Six spin-½ electrons on Haldane's sphere at 2l = 15 with Coulomb repulsion in graphene's n = 1 level, total spin 1

N = 6 spin-½ electrons share the 16 orbitals of one Landau level on a sphere, a finite shell with l = 15/2. That is the value 2l = 3 N − 3 of Laughlin's ν = 1/3 state. With n_m the number of pairs of angular momentum 2l − m (spin triplets for odd m, singlets otherwise), and Haldane's pseudopotentials V_m as coefficients,
H = 0.7821 n₀ + 0.5621 n₁ + 0.4391 n₂ + 0.3476 n₃ + 0.3036 n₄ + 0.2757 n₅ + 0.2562 n₆ + 0.2418 n₇ + 0.2309 n₈ + 0.2225 n₉ + 0.216 n₁₀ + 0.211 n₁₁ + 0.2072 n₁₂ + 0.2045 n₁₃ + 0.2028 n₁₄ + 0.2019 n₁₅.
These are the rounded values for 1/r (in units of e²/εℓ) in graphene's n = 1 level (equal parts of n = 0 and n = 1), with r the chord in magnetic lengths ℓ and radius √7. There is no neutralizing background. Bound the lowest energy E with total spin S = 1.

Bounds are rounded outwards (lower ones down, upper ones up), and the certificate's constant down. Gaps come from the printed numbers.

The 16 numbers n_m ≥ 0 sum to 15, of which S(S + 1)/2 + 3N(N − 2)/8 = 10 are triplets. Spread evenly over the pair states they give 5.462, the mean energy of all 148,512 states with S = S_z = 1. The best S = 1 vector in 8,176 occupation states (1 s) gives E ≤ 4.304. Gaps to the upper bound are given as shares of the 1.158 gained below that mean.

Minimizing ⟨H⟩ over mean n_m, under conditions that every state obeys, bounds E from below. The rank-k density multipole has the square G_k = 6 + 2 Σ R_k(m) n_m ≥ 0, where the 6j symbol in R_k(m) = 16(−1)^m{15/2 15/2 15−m; 15/2 15/2 k} makes it a polynomial in x = (15 − m)(16 − m)/127.5 − 1: R₁ = x, R₂ = (255 x² + 2 x − 85)/168. The spin density gives G′_k = 18 + 2 (Σ_triplet − 3 Σ_singlet) R_k n_m ≥ 0.
With G₁ alone, the minimum 4.020 has n₅ = 180/19, n₆ = 5 and n₇ = 10/19, where R₁ ≈ −0.137, −0.294, −0.435 and G₁ = 0.
With G₁ and G₂ alone, the minimum 4.195 has n₃ ≈ 1.81, n₄ = 5, n₅ ≈ 5.34 and n₁₅ ≈ 2.85, where R₂ ≈ −0.427, −0.504, −0.479, 1.000 and G₁ = G₂ = 0.
With G₁, …, G₈ alone, the minimum 4.196 has n₃ ≈ 1.88, n₄ = 5, n₅ ≈ 5.19, n₁₃ ≈ 0.810 and n₁₅ ≈ 2.11, where R₇ ≈ −0.226, −0.264, 0.160, 0.035, −1.000 and G₁ = G₂ = G₇ = 0.
Each row gives the bound, and the multipole that its minimum violates most (relative to its constant term), both from unrounded n_m.
conditions | E ≥ | gap | worst multipole | time
G_k, k ≤ 1 | 4.020 | 25% | G₂ = −7.1 | 1 ms
G_k, k ≤ 2 | 4.195 | 9.4% | G₁₁ = −1.6 | 2 ms
G_k, k ≤ 3 | 4.195 | 9.4% | G₁₁ = −1.6 | 2 ms
G_k, k ≤ 4 | 4.195 | 9.4% | G₁₁ = −1.6 | 2 ms
G_k, k ≤ 5 | 4.195 | 9.4% | G₁₁ = −1.6 | 3 ms
G_k, k ≤ 6 | 4.195 | 9.4% | G₁₁ = −1.6 | 3 ms
G_k, k ≤ 8 | 4.196 | 9.3% | all ≥ 0 | 4 ms
all G_k, G′_k | 4.196 | 9.3% | all ≥ 0 | 30 ms
Onsager's choice, subtracting the potential's own multipole expansion, gives 4.000 (gap 26%).

A rounded certificate for the full linear program subtracts
0.096 G₁ + 0.032 G₂ + 0.001 G₇ + 0.003 (triplets − 10)
from H, leaving the constant −0.74400 and pair energies ≥ 0.32890. So E ≥ 15·0.32890 − 0.74400 ≥ 4.189. The best trial state's excess of 0.115 over that sits, by unrounded values, in n₂ (22%), G₂ (21%), G₁ (8%), n₇ (8%), n₈ (7%) and n₉ (6%), with the other 28% in smaller terms. The unrounded certificate, which isn't printed, proves the stronger 4.196.

For cubic O, O†O + OO† has no three-body part, so it constrains the n_m too. Its positivity for O = a†a†a† (T1: 40 blocks up to 5×5, 80 ms) leaves the bound as it is. Adding O = a†a†a (T2: 45 blocks up to 16×16, 0.3 s) gives 4.237 (gap 5.8%). In all, 4.237 ≤ E ≤ 4.304, with the lower bound from the run with T2, whose own certificate isn't printed.

The mean n_m for m ≤ 9 at each optimum, and the structure factor from all the unrounded n_m (uncertified):
m | x | spread evenly | linear program | + T1, T2 | best trial
0 | 0.88 | 1.14 | 0 | 0.00 | 0.0003
1 | 0.65 | 2.42 | 0 | 0.00 | 0.03
2 | 0.43 | 0.99 | 0 | 0.00 | 0.61
3 | 0.22 | 2.08 | 1.88 | 4.08 | 4.50
4 | 0.04 | 0.85 | 5.00 | 2.71 | 1.38
5 | −0.14 | 1.75 | 5.19 | 3.26 | 2.42
6 | −0.29 | 0.70 | 0 | 0.93 | 0.87
7 | −0.44 | 1.42 | 0 | 0.43 | 1.13
8 | −0.56 | 0.55 | 0 | 0.33 | 0.65
9 | −0.67 | 1.08 | 0 | 0.26 | 0.78
G_k/6 for k = 1, …, 12, linear program: 0, 0, 0.09, 3.17, 0.34, 0.86, 0, 2.10, 0.72, 1.43, 0.13, 1.41.
+ T1, T2: 0.00, 0.07, 0.36, 2.25, 1.09, 0.79, 0.66, 0.85, 0.85, 0.68, 0.88, 0.86.
Best trial: 0.02, 0.12, 0.60, 1.56, 1.38, 1.04, 0.78, 0.69, 0.67, 0.72, 0.80, 0.87.

The same conditions, spin by spin:
S | E ≥ | E ≤
0 | 4.236 | 4.320
1 | 4.237 | 4.304
2 | 4.238 | 4.287
3 | 4.247 | 4.269
No spin is excluded for the ground state. A Zeeman term −B S_z forces S = 3 when B > 0.031.